A massless particle in a potential that changes its power in one dimension: local-energy bounds for a nonlocal operator

In the continuum in one dimension (ħ = c = 1), H = |p| + V(r), where |p| = √(−∇²), r = |x| and V = 0.5r√(1 + r). Bound the lowest level E for even parity and odd parity. Gaps are relative to the kinetic energy.

Bounds are rounded outwards (lower ones down, upper ones up). Gaps come from the printed numbers.

Dividing out x turns the odd sector into the radial problem in D = 3 dimensions, and the even one has D = 1. The kernel of |p| is negative off the diagonal, so Barta's inequality survives: E ≥ inf L, with L = V + (|p|ψ)/ψ, for any positive ψ. Take ψ = z^h Q(z), with z = a²/(a² + r²), h = (D + 1)/2 and a polynomial Q. Since z^h is the Poisson kernel, |p| acts on it by a derivative in a, and further derivatives give |p|z^(h+j) = z^h Tⱼ(z)/a, with T₀ = 2hz − 1 and Tⱼ₊₁ = Tⱼ + [Tⱼ/2 − (1 − z)(hTⱼ + zTⱼ′)]/(h + j). For each number of terms, a is chosen anew and linear programs choose Q, which is rounded to integers, and interval arithmetic proves each infimum. The tables show L at a few radii, the Ritz upper bound from the same functions, and the gap between the two bounds.

For even parity, D = 1, and the recursion starts with T₀ = −1 + 2z, T₁ = −1/2 − 2z + 4z², T₂ = −3/8 − 3z/4 − 3z² + 6z³ and T₃ = −5/16 − z/2 − z² − 4z³ + 8z⁴.
- a = 1.2 and Q = 1 give L = V + (−5 + 10z)/6 ≥ 0.833, tightest at r = 0. This ψ has ⟨|p|⟩ = 5/12 and ⟨V⟩ ≈ 0.61553.
- a = 1.5 and Q = 3 + 4z give L = V + (−10 − 4z + 32z²)/(3Q) ≥ 0.852, tightest at r ≈ 0 and 1.1.
- a = 0.8 and Q = 29 − 24z + 9z² give L = V + (−815 + 3970z − 4920z² + 2160z³)/(32Q) ≥ 0.874, tightest at r ≈ 0.44.
- a = 1.2 and Q = 4 + 81z − 102z² + 43z³ give L = V + (−1575 − 7920z + 46960z² − 62720z³ + 27520z⁴)/(96Q) ≥ 0.907, tightest at r ≈ 0, 0.52 and 1.5.
- a = 1 and Q = 1 + 2667z − 7352z² + 9923z³ − 6808z⁴ + 1896z⁵ give L ≥ 0.9219, tightest at r ≈ 0, 0.34, 0.81 and 1.7.
terms | L(0.1) | L(0.3) | L(0.6) | L(1.2) | L(3) | lower | upper | gap | lower bound's time
1 | 0.874 | 0.906 | 0.879 | 0.890 | 2.397 | 0.833 | 1.0322 | 39% | 10 ms
2 | 0.899 | 0.937 | 0.914 | 0.857 | 2.165 | 0.852 | 0.9409 | 17% | 0.1 s
3 | 0.908 | 0.884 | 0.879 | 0.895 | 2.348 | 0.874 | 0.9639 | 17% | 0.1 s
4 | 0.940 | 0.929 | 0.911 | 0.926 | 1.495 | 0.907 | 0.9318 | 4.8% | 0.2 s
6 | 0.9455 | 0.9232 | 0.9274 | 0.9321 | 1.2184 | 0.9219 | 0.93172 | 1.9% | 0.3 s
With up to eight terms Ritz reaches 0.93166, which leaves a gap of 1.9% of the kinetic energy, itself about 0.516.

For odd parity, D = 3, and the recursion starts with T₀ = −1 + 4z, T₁ = −1/4 − 2z + 6z², T₂ = −1/8 − z/2 − 3z² + 8z³ and T₃ = −5/64 − z/4 − 3z²/4 − 4z³ + 10z⁴.
- a = 1.5 and Q = 1 give L = V + (−2 + 8z)/3 ≥ 1.84, tightest at r ≈ 1.3. This ψ has ⟨|p|⟩ = 1 and ⟨V⟩ ≈ 1.0412.
- a = 2 and Q = 1 + 3276z give L = V + (−410 − 3274z + 9828z²)/Q ≥ 1.874, tightest at r = 0.
- a = 2 and Q = 1 + 3054z + 262z² give L = V + (−3189 − 24940z + 70152z² + 8384z³)/(8Q) ≥ 1.899, tightest at r ≈ 0 and 1.5.
- a = 1.5 and Q = 1 + 10638z − 14290z² + 5978z³ give L = V + (−42921 − 499888z + 3270864z² − 4423424z³ + 1912960z⁴)/(48Q) ≥ 1.948, tightest at r ≈ 0, 0.68 and 1.6.
- a = 2 and Q = 1 − 12z + 218z² − 178z³ − 52z⁴ + 80z⁵ give L ≥ 1.956, tightest at r ≈ 1.0 and 2.0.
terms | L(0.2) | L(0.6) | L(1.2) | L(2.5) | L(6) | lower | upper | gap | lower bound's time
1 | 2.06 | 2.01 | 1.85 | 2.38 | 7.43 | 1.84 | 2.042 | 18% | 7 ms
2 | 1.953 | 1.995 | 1.926 | 2.189 | 5.992 | 1.874 | 1.9728 | 8.9% | 0.1 s
3 | 1.977 | 2.011 | 1.923 | 2.162 | 5.926 | 1.899 | 1.9725 | 6.6% | 0.2 s
4 | 1.994 | 1.950 | 1.960 | 2.136 | 5.709 | 1.948 | 1.9712 | 2.1% | 0.3 s
6 | 2.019 | 1.986 | 1.960 | 1.978 | 2.620 | 1.956 | 1.9706 | 1.3% | 0.4 s
With up to eight terms Ritz reaches 1.9706, which leaves a gap of 1.3% of the kinetic energy, itself about 1.11.

The step from even parity to odd parity is between 1.024 and 1.049.